A two-dimensional donor with Rashba and Dresselhaus couplings, in an in-plane Zeeman field

In effective atomic units, H = ½p² − σ_yp_x − 0.1σ_x − 1/r, with Pauli matrices σ. The Rashba and Dresselhaus constants are 0.5 and −0.5, with x along [110]. Enclose E, the lowest level with even parity under x → −x combined with σ_x, in the 2D continuum.

Bounds, including intermediate ones, are rounded outwards (lower ones down, upper ones up). Gaps and percentages come from the printed numbers.

Without the attraction, H₀ has the lowest band ½p² − √(p_x² + 0.1²). At its minimum the spin makes an angle with the field whose cosine is 0.1, and the energy is E₀ = −1²/2 − 0.1²/2 = −0.505. Below, a label (m, spin) stands for its normalized projection on the mirror sector, so that m = 0 with ↑ has the spinor (|↑⟩ + |↓⟩)/√2.

Absorbing the coupling into a matrix gauge field costs at most 1/2, so the diamagnetic inequality gives E ≥ −2 − 0.5 − 0.1 = −2.6. Giving 0.33p² to the attraction puts its lowest level in this sector, n = 1/2, at −2/0.66. Then the band of H₀ − 0.33p² starts at −1²/0.68 − 0.34·0.1²/2 ≥ −1.473. Together, E ≥ −4.504. From above, the trial function e^(−λr) with n, m, spin = 1/2, 0, ↑ has ⟨H⟩ = 0.5λ² − 2λ − 0.1, and λ = 2 gives E ≤ −2.1.

To prove E ≥ ε, show that H − ε has no negative eigenvalue. For a share t of the kinetic energy, write H − ε = [t(p² + λ²)/2 − 1/r] + W. The bracket is diagonal in the Sturmians, which are Coulomb functions with the common exponent λ and ⟨1/r⟩ = 1. Its entries are tλn − 1, with n = radial nodes + |m| + ½, so only the first few are negative. If W ≥ 0, then W ≥ WP(PWP)⁻¹PW for any projector P (Aronszajn), and with P on a few Sturmians that leaves a finite matrix. For one function φ, with w = ⟨s, Wφ⟩ on each Sturmian s, the determinant changes sign, so that one negative eigenvalue is lifted, if ⟨φ, Wφ⟩ + Σw²/(tλn − 1) < 0. Sturmians left out of a table have w = 0.

Take t = 0.54, λ = 2.5 and ε = −2.81. Then the band of H₀ − 0.27p² starts at −1²/0.92 − 0.46·0.1²/2 ≥ −1.08926. That is at least ε + tλ²/2 = −1.1225, so W ≥ 0. For the single Sturmian φ with n, m, spin = 1/2, 0, ↑,
  Wφ = [0.575/r − 0.315 − σ_yp_x − 0.1σ_x]φ.
The table has each operator's element between s and φ at λ = 1. By scaling, w is their sum with the weights −0.315/2.5 = −0.126, −1 and −0.1/2.5 = −0.04, plus 0.575 for s = φ.
s (n, m, spin) | overlap | σ_yp_x | σ_x | w | tλn − 1 | w²/(tλn − 1)
1/2, 0, ↑ | 1/2 | 0 | 1/2 | 0.49200 | −0.325 | −0.74481
3/2, 0, ↑ | −1/2 | 0 | −1/2 | 0.083000 | 1.025 | 0.0067210
3/2, 1, ↑ | 0 | √2/4 | 0 | −0.35355 | 1.025 | 0.12195
3/2, 1, ↓ | 0 | −√2/4 | 0 | 0.35355 | 1.025 | 0.12195
The last column and ⟨φ, Wφ⟩ = 0.49200 add up to −0.0022 < 0. That lifts the bracket's only negative entry, so E ≥ −2.81.

A mixture φ = Σ c·s does better, at t = 0.5, λ = 2.5 and ε = −2.61. Then the band of H₀ − 0.25p² starts at −1²/1 − 0.5·0.1²/2 = −1.0025. That covers ε + tλ²/2 = −1.0475. With ⟨X⟩ for ⟨s, Xφ⟩ at λ = 2.5,
  w = ⟨s, Wφ⟩ = 1.25·n·c − 0.515⟨1⟩ − ⟨σ_yp_x⟩ − 0.1⟨σ_x⟩.
s (n, m, spin) | c | ⟨1⟩ | ⟨σ_yp_x⟩ | ⟨σ_x⟩ | w | tλn − 1 | w²/(tλn − 1)
1/2, 0, ↑ | 15 | 3.200 | 1.414 | 3.200 | 5.993 | −0.375 | −95.78
3/2, 0, ↑ | −1 | −3.600 | 0 | −3.600 | 0.3390 | 0.875 | 0.13
3/2, 1, ↑ | 2 | 1.200 | 5.303 | −1.200 | −2.051 | 0.875 | 4.808
3/2, 1, ↓ | −2 | −1.200 | −5.303 | 1.200 | 2.051 | 0.875 | 4.808
5/2, 0, ↑ | 0 | 0.4000 | −1.414 | 0.4000 | 1.168 | 2.125 | 0.64
5/2, 1, ↑ | 0 | −0.6928 | −0.6124 | 0.6928 | 0.8999 | 2.125 | 0.38
5/2, 1, ↓ | 0 | 0.6928 | 0.6124 | −0.6928 | −0.8999 | 2.125 | 0.38
5/2, 2, ↑ | 0 | 0 | −1.732 | 0 | 1.732 | 2.125 | 1.412
5/2, 2, ↓ | 0 | 0 | −1.732 | 0 | 1.732 | 2.125 | 1.412
Here Σ cw = 81.35 and the last column sums to −81.81. Their total is negative, so E ≥ −2.61.

Now P takes all Sturmians with n ≤ N. The upper bound is Rayleigh–Ritz's in the same shells, with its own λ, and both are checked in interval arithmetic.
N | functions | λ | t | lower | upper | gap/binding | seconds, given λ
1/2 | 1 | 2.4 | 0.56 | −2.82 | −2.10 | 0.35 | 0.009
3/2 | 4 | 2.3 | 0.55 | −2.591 | −2.530 | 0.029 | 0.009
5/2 | 9 | 2.3 | 0.55 | −2.5743 | −2.5695 | 0.0023 | 0.009
9/2 | 25 | 2.3 | 0.55 | −2.5730020 | −2.572980 | 1.1e-5 | 0.01
13/2 | 49 | 2.3 | 0.55 | −2.572996738 | −2.572996649 | 4.3e-8 | 0.01
λ and t are only roughly tuned in each row, so a row can do worse than an earlier bound. The binding energy obeys 2.067996649 ≤ E₀ − E ≤ 2.067996738, and relative gaps use its lower end. The earlier lower bounds fall short of the best upper one by 1.3% (diamagnetic inequality), 93% (shared kinetic energy), 11% (one-function projection) and 1.8% (mixture).

Perturbation theory from −2 adds −0.1 at first order, and −0.5 (|m| = 1) at second order. Its total, −2.6000, is below the best lower bound by 1.3% of the binding energy.

Keeping only the lowest angular momenta, at N = 9/2 and the same λ, with t searched afresh:
max abs(m) | its weight in ψ at N = 13/2 (uncertified) | lower | upper
0 | 0.8628 | −2.80 | −2.09
1 | 0.1276 | −2.588 | −2.540
2 | 0.0090 | −2.57392 | −2.5708
3 | 5.4e-4 | −2.573047 | −2.57285

The best Ritz function's moments (uncertified), with the first trial's in brackets, are ⟨1/r⟩ ≈ 4.04 (4.00), ⟨r⟩ ≈ 0.493 (0.500), ⟨σ_yp_x⟩ ≈ 0.958 (0) and ⟨σ_x⟩ ≈ 0.744 (1.00).

Varying the Zeeman field:
Zeeman field | E₀ | binding at least | at most
0 | −0.5 | 1.9999 | 2.0001
0.05 | −0.50125 | 2.0348 | 2.0350
0.1 | −0.505 | 2.0679 | 2.0680
0.2 | −0.52 | 2.1286 | 2.1287
0.4 | −0.58 | 2.2264 | 2.2265

The sector's lowest level of H + gσ_x is concave in g, and its slope is the mean ⟨σ_x⟩. So the chords between lower bounds at ±g and E ≤ −2.572996649 enclose that mean.
g | lower at g | lower at −g | mean ≥ | ≤
0.03 | −2.550804558 | −2.595425443 | 0.7397 | 0.7477
0.003 | −2.570766713 | −2.575229127 | 0.74331 | 0.74416
0.0003 | −2.572773629 | −2.573219870 | 0.74340 | 0.74407